Anticommutation bounds for the XY model on a 14-site fragment of the body-centred cubic lattice

With Pauli matrices X, Y, Z on 14 sites, H is the sum of
3XᵢXⱼ + YᵢYⱼ on i–j = 1–2, 1–3, 2–4, 2–5, 2–6, 3–5, 3–6, 3–7, 4–8, 4–9, 5–9, 6–9, 8–10, 8–11, 8–12, 9–11, 9–12, 10–13, 11–13, 12–13, 13–14
Bound its lowest eigenvalue E₀.

Bounds, including those on the stars' eigenvalues, are rounded outwards (lower ones down, upper ones up). Percentages come from the printed bounds.

The 42 terms alone give E₀ ≥ −21×3 − 21×1 = −84. If strings P anticommute in pairs, (Σ cP)² = Σ c². Split H into such groups, and add up their minima:
  3X₁X₂ + Y₂Y₅ ≥ −√10
  Y₁Y₂ + 3X₂X₆ ≥ −√10
  3X₁X₃ + Y₃Y₆ ≥ −√10
  Y₁Y₃ + 3X₃X₇ ≥ −√10
  3X₂X₄ + Y₂Y₆ ≥ −√10
  Y₂Y₄ + 3X₄X₉ ≥ −√10
  3X₂X₅ + Y₅Y₉ ≥ −√10
  3X₃X₅ + Y₃Y₇ ≥ −√10
  Y₃Y₅ + 3X₃X₆ ≥ −√10
  3X₄X₈ + Y₈Y₁₂ ≥ −√10
  Y₄Y₈ + 3X₈X₁₂ ≥ −√10
  Y₄Y₉ + 3X₅X₉ ≥ −√10
  3X₆X₉ + Y₉Y₁₂ ≥ −√10
  Y₆Y₉ + 3X₉X₁₁ ≥ −√10
  3X₈X₁₀ + Y₈Y₁₁ ≥ −√10
  Y₈Y₁₀ + 3X₈X₁₁ ≥ −√10
  Y₉Y₁₁ + 3X₉X₁₂ ≥ −√10
  3X₁₀X₁₃ + Y₁₃Y₁₄ ≥ −√10
  Y₁₀Y₁₃ + 3X₁₃X₁₄ ≥ −√10
  3X₁₁X₁₃ + Y₁₂Y₁₃ ≥ −√10
  Y₁₁Y₁₃ + 3X₁₂X₁₃ ≥ −√10
So E₀ ≥ −21×√10 ≥ −66.408.

Or split H into stars, each with half of each of one site's bonds. Their lowest eigenvalues are at least −3.163 for {1,10}, −6.114 for {2,3,8,13}, −4.646 for {4,5,6,11,12}, −2 for {7,14} and −7.608 for {9}, so E₀ ≥ −65.62.

From above, take a stabilizer state with X₁X₂ = X₁X₃ = X₂X₄ = X₂X₅ = X₂X₆ = X₃X₇ = X₄X₈ = X₄X₉ = X₈X₁₀ = X₈X₁₁ = X₈X₁₂ = X₁₀X₁₃ = X₁₃X₁₄ = −1. Then X₃X₅ = X₁X₂·X₁X₃·X₂X₅ = −1, X₃X₆ = X₁X₂·X₁X₃·X₂X₆ = −1, X₅X₉ = X₂X₄·X₂X₅·X₄X₉ = −1, X₆X₉ = X₂X₄·X₂X₆·X₄X₉ = −1, X₉X₁₁ = X₄X₈·X₄X₉·X₈X₁₁ = −1, X₉X₁₂ = X₄X₈·X₄X₉·X₈X₁₂ = −1, X₁₁X₁₃ = X₈X₁₀·X₈X₁₁·X₁₀X₁₃ = −1 and X₁₂X₁₃ = X₈X₁₀·X₈X₁₂·X₁₀X₁₃ = −1. The other 21 terms average 0, as each anticommutes with one of these (Y₁Y₂ with X₁X₃, Y₁Y₃ with X₁X₂, Y₂Y₄ with X₁X₂, Y₂Y₅ with X₁X₂, Y₂Y₆ with X₁X₂, Y₃Y₅ with X₁X₃, Y₃Y₆ with X₁X₃, Y₃Y₇ with X₁X₃, …). So E₀ ≤ −21×3 = −63.

A Lanczos vector on 16,384 states certifies E₀ ≤ −63.76488. Relative to that upper bound, the groups are 4.1% off, the stars 2.9% and the stabilizer state 1.2%. A moment bound minimizes ⟨H⟩ requiring only ⟨O†O⟩ ≥ 0, for O in the span of 1 and:
  the 42 single Paulis (111 moments after symmetry): no gain over −84
  the 42 terms, knowing only which anticommute (Lovász): E₀ ≥ −66.408, 4.1% off
  the terms, with their true products (217 moments): E₀ ≥ −66.408, 4.1% off
  + all strings on a site or bond (966 moments, 0.8 s): E₀ ≥ −63.874, 0.17% off
  + products of touching terms (2333 moments, 11 s): E₀ ≥ −63.7687, 0.0060% off

Uncertified means of each type of term:
term | Lovász | last relaxation | a ground state
XX | −0.949 | −0.987 | −0.987
YY | −0.316 | −0.075 | −0.074